Grand potential of free fermions on a three-dimensional net with coordination 3 and 5 at T = 1/2

The infinite net has sites A, B, C and D in each cell (r₁,r₂,r₃). The bonds are A–B, A–B(0,−1,0), A–D, A–D(−1,0,0), A–D(0,0,−1), B–C, C–D, C–D(0,1,0) and their translates, where a bare letter means cell 0. Spinless fermions hop with the one-particle matrix h, whose elements are −1 on every bond, at zero chemical potential. With Boltzmann's constant 1, bound W = −T ln 2 − Ω, where Ω is the grand potential per site.

Bounds are rounded outwards (lower ones down, upper ones up), and the gaps between them come from the printed numbers. The factor by which the site weights grow is rounded up to a multiple of 1/2.

Over h's eigenvalues ε, Ω = ⟨ε⟩/2 − T⟨ln 2cosh(ε/2T)⟩. So W is the mean of g(x) = (1/2) ln cosh(√x) over the spectrum of x = h². As a sum of T ln(1 + x/ν²) over Matsubara frequencies ν, g has derivatives of alternating sign. The absolute entries of h map the site weights (3, 2, 2, 3) to (13, 8, 8, 13), at most 9/2 times as much, so x ≤ 81/4.

Summing the squares in a row of hᵏ gives the diagonal of h²ᵏ.
At A and D, h²: 5×1² = 5; h⁴: 5² + 2×2² + 12×1² = 45; h⁶: 11² + 2×9² + 2×8² + 2×3² + 11×2² + 16×1² = 489; h⁸: 45² + 2×22² + 6×16² + 2×14² + 4×13² + 10×4² + 8×3² + 16×2² + 16×1² = 5909.
At B and C, h²: 3×1² = 3; h⁴: 3² + 2×2² + 6×1² = 23; h⁶: 2×8² + 7² + 2×3² + 6×2² + 14×1² = 233; h⁸: 23² + 2×22² + 4×13² + 2×12² + 6×4² + 4×3² + 20×2² + 14×1² = 2687.

For k = 0, 1, …, the moments mₖ = ⟨xᵏ⟩ begin 1, 4, 34, 361, 4298, 55269, 751591, 10656286. The means of (81/4 − x)xᵏ begin 65/4, 47, 655/2, 12049/4, 63531/2, 1470425/4.

A Gauss, Radau or Lobatto rule replaces the spectrum by a few weighted nodes with the same moments up to order K, fixing none, one or both ends of x's range as nodes. The others are the roots of a polynomial that is orthogonal under the weight which vanishes at those ends. The rule integrates a Hermite interpolant of g, whose remainder has one sign, so rules with a node at 0 give lower bounds and the others upper bounds.
K = 1: Lobatto gives (65/81) g(0) + (16/81) g(81/4), so W ≥ 0.375.
   Gauss gives g(4), so W ≤ 0.663.
K = 2: Radau gives (9/17) g(0) + (8/17) g(17/2), so W ≥ 0.523.
   Radau gives 0.9362 g(188/65) + (288/4513) g(81/4) ≈ 0.4870 + 0.1215, so W ≤ 0.609.
K = 3: Lobatto gives 0.4694 g(0) + 0.50784 g(655/94) + 0.022783 g(81/4) ≈ 0 + 0.49556 + 0.04337, so W ≥ 0.538.
   Gauss, from the roots of 2x² − 25x + 32, gives 0.7343 g((25 − 3√41)/4) + 0.2657 g((25 + 3√41)/4) ≈ 0.219 + 0.350, so W ≤ 0.569.
K = 4: Radau, from the roots of 288x² − 4918x + 15811, gives 0.3751 g(0) + 0.4698 g(4.295) + 0.1551 g(12.78) ≈ 0 + 0.3277 + 0.2235, so W ≥ 0.551.
   Radau, from the roots of 49806x² − 536905x + 549112, gives 0.6754 g(1.144) + 0.3152 g(9.636) + 0.009395 g(81/4) ≈ 0.165 + 0.380 + 0.018, so W ≤ 0.563.
K = 5: Lobatto, from the roots of 549112x² − 8103466x + 21272819, gives 0.3358 g(0) + 0.4510 g(3.416) + 0.2085 g(11.34) + 0.004679 g(81/4) ≈ 0 + 0.2660 + 0.2789 + 0.0089, so W ≥ 0.5538.
   Gauss, from the roots of 5931x³ − 131760x² + 706607x − 487679, gives 0.58930 g(0.80727) + 0.32758 g(7.1373) + 0.083123 g(14.271) ≈ 0.10570 + 0.32483 + 0.12822, so W ≤ 0.5588.

Gaps are relative to the last row's midpoint, W ≈ 0.557, and some odd K are skipped.
K | W ≥ | W ≤ | gap/W
6 | 0.5561 | 0.5581 | 0.36%
7 | 0.55655 | 0.55740 | 0.15%
8 | 0.55691 | 0.55727 | 0.065%
10 | 0.557050 | 0.557119 | 0.012%
12 | 0.557075 | 0.557089 | 0.0025%
14 | 0.5570803 | 0.5570831 | 0.00050%
These rules and 14 exact moments took 0.5 s. The high-temperature series begins 1 − 17/12 + 361/90 − 5219/360 ≈ −10.90, with growing terms. Over a range of T, K = 8 gives:
T | W ≥ | W ≤
2 | 0.231076 | 0.231077
1 | 0.391202 | 0.391205
1/2 | 0.55691 | 0.55727
1/4 | 0.6782 | 0.6837
1/8 | 0.747 | 0.765

The derivatives of ½√x tanh(√x/2T) and of √x alternate too. At K = 14, the first gives the energy −0.772049 ≤ ⟨H − μN⟩ ≤ −0.772018 per site, hence for the entropy s = (⟨H − μN⟩ − Ω)/T, 0.263209 ≤ s ≤ 0.263278. The second gives −0.845 ≤ Ω ≤ −0.834 at T = 0.